Ground-state bootstrap of coupled anharmonic modes

On the whole of ℝ², with ħ = 1, H = ½(p_x² + p_y²) + V and
  V = x⁴ + 0.5y² + 0.5x²y².
Bound the ground energy E₀ on both sides.

Bounds, including derived ones, are rounded outwards (lower ones down, upper ones up). Widths, growth factors and percentages come from the printed numbers, and keep two significant digits.

The ground state is invariant under y → −y and x → −x. The partial derivatives of V are
  V_x = 4x³ + xy²
  V_y = x²y + y
Stationarity, ⟨[H, O]⟩ = 0, gives
  O = xp_x: ⟨p_x²⟩ = 4⟨x⁴⟩ + ⟨x²y²⟩
  O = yp_y: ⟨p_y²⟩ = ⟨x²y²⟩ + ⟨y²⟩
So E₀ = ⟨ε⟩, with ε = 3x⁴ + 1.5x²y² + y².

Every state has ⟨O†O⟩ ≥ 0, and the ground state also has ⟨O†[H, O]⟩ ≥ 0, as O cannot lower its energy. For O = ∂_x + W, with a polynomial W, these are ⟨P⟩ ≥ 0 and ⟨N⟩ ≥ 0, where
  P = xV_x + W² − W_x, N = ½V_xx − 2WV_x + 0.5|∇W|², and likewise in the other variables.

From below:
  O = ∂_x + 1.3x: P₁ = 4x⁴ + x²y² + 1.69x² − 1.3
  O = ∂_y + y: P₂ = x²y² + 2y² − 1
  ε − 0.5P₁ − 0.5P₂ = x⁴ + 0.5x²y² − 0.845x² + 1.15
This equals 0.96 + 0.5x²y² + vᵀGv, where the positive pivots of G's Gaussian elimination show that it is a sum of squares:
  v = (x², 1), G = [1, −0.4225; −0.4225, 0.19], pivots ≈ 1.0, 0.011
Hence E₀ ≥ 0.96.

From above:
  O = ∂_x + 2.8x: N₃ = −22.4x⁴ − 5.6x²y² + 6x² + 0.5y² + 3.92
  O = ∂_y + 1.3y: N₄ = −2.6x²y² + 0.5x² − 2.6y² + 1.345
  −ε − 0.18N₃ − 0.42N₄ = 1.032x⁴ + 0.6x²y² − 1.29x² + 0.002y² − 1.2705
This equals −1.69 + 0.002y² + 0.6x²y² + vᵀGv:
  v = (x², 1), G = [1.032, −0.645; −0.645, 0.4195], pivots ≈ 1.0, 0.016
Hence E₀ ≤ 1.69.

From below:
  O = ∂_x + 1.19x + 0.658x³ + 0.208xy²: P₅ = 0.432964x⁶ + 0.273728x⁴y² + 0.043264x²y⁴ + 5.56604x⁴ + 1.49504x²y² − 0.5579x² − 0.208y² − 1.19
  O = ∂_x + 1.18x + 0.646x³ + 0.247xy²: N₆ = −5.168x⁶ − 3.268x⁴y² − 0.494x²y⁴ − 7.562078x⁴ − 1.759296x²y² + 0.0305045y⁴ + 8.28684x² + 0.79146y² + 0.6962
  O = ∂_y + 1.06y + 0.217x²y: P₇ = 0.047089x⁴y² + 1.46004x²y² − 0.217x² + 2.1236y² − 1.06
  O = ∂_y + 1.05y + 0.209x²y + 0.013y³: N₈ = −0.418x⁴y² − 0.026x²y⁴ + 0.0218405x⁴ − 2.422487x²y² − 0.0252395y⁴ + 0.71945x² − 2.05905y² + 1.05125
  ε − 0.607P₅ − 0.0509N₆ − 0.574P₇ − 0.0647N₈ = 0.000242052x⁶ + 0.000203818x⁴y² + 0.000565552x²y⁴ + 0.00491040985x⁴ + 0.0007308353x²y² + 0.0000803166y⁴ − 0.005145271x² + 0.000244821y² + 1.227317545
This equals 1.2254 + 0.001x²y² + Σ vᵀGv:
  v = (y², x², 1), G = [0.0000803166, −0.00013458235, 0.0001224105; −0.00013458235, 0.00491040985, −0.0025726355; 0.0001224105, −0.0025726355, 0.001917545], pivots ≈ 8.0×10⁻⁵, 0.0047, 5.3×10⁻⁴
  v = (xy², x³), G = [0.000565552, 0.000101909; 0.000101909, 0.000242052], pivots ≈ 5.7×10⁻⁴, 2.2×10⁻⁴
Hence E₀ ≥ 1.2254.

Give weight 1 to x and y and weight 2 to each momentum. Both conditions, for all O up to a total weight, and stationarity, for products of two such O, form a semidefinite program in the moments. Its least and greatest ⟨H⟩ bound E₀, and its duals are checked exactly. The width between the bounds is relative to the zero-point energy, E₀ − min V ≈ 1.23.

constraints | free moments | lower | upper | width | seconds
⟨V⟩ with position moments only | 5 | 0 | none | — | 0.09
weight 2, without ⟨O†[H, O]⟩ ≥ 0 | 5 | 0.97 | none | — | 0.09
weight 2 (8 operators) | 5 | 0.97 | 1.68 | 0.58 | 0.2
weight 3 (16 operators) | 10 | 1.2301 | 1.252 | 0.018 | 0.2
weight 4 (30 operators) | 16 | 1.2318701 | 1.231963 | 7.6×10⁻⁵ | 0.3
weight 5 (50 operators) | 25 | 1.23187667 | 1.23187705 | 3.1×10⁻⁷ | 0.6

Trial states give E₀ ≤ 1.2337 (Hartree product) and E₀ ≤ 1.23187669 (44 oscillator states a variable). The bootstrap's upper bound passes the first at weight 4.

With constraints left out at weight 4, each bound's distance from the opposite end of the best interval, [1.23187667, 1.23187669], grows by the factor in brackets:

restriction | lower | upper
momenta appear in no product | 1.2272 (×710) | 1.53 (×3500)
⟨O†O⟩ only without momenta | 1.132 (×15000) | 1.2446 (×150)
⟨O†O⟩ only to weight 3 | 1.23104 (×130) | 1.2376 (×66)
no O of weight 4 acts on x | 1.2302 (×250) | 1.251 (×220)
no O of weight 4 acts on y | 1.23164 (×36) | 1.2364 (×52)

The same constraints bound other means. The further columns are uncertified.

mean of | certified at weight 4 | a loose optimum at weight 2, without ⟨O†[H, O]⟩ ≥ 0 | Hartree product state
x² | [0.27364, 0.27376] | 0.3969 | 0.27
y² | [0.44622, 0.44626] | 0.50 | 0.44
x²y² | [0.11512, 0.11521] | 0 within 10⁻⁴ | 0.12
x⁴ | [0.20428, 0.20433] | 0.1575 | 0.20
p_x² | [0.93233, 0.93247] | 0.63 | 0.93

The loose optimum has ⟨x⁴⟩/⟨x²⟩² = 1.00, as if |x| took a single value, while the true ratio is in [2.725, 2.729]. The covariance of x² and y² is in [−0.00705, −0.00689], so they are anticorrelated. A Gaussian with variances 0.26 and 0.44 gives E₀ ≤ 1.2449, above the best upper bound by 1.1% of the zero-point energy.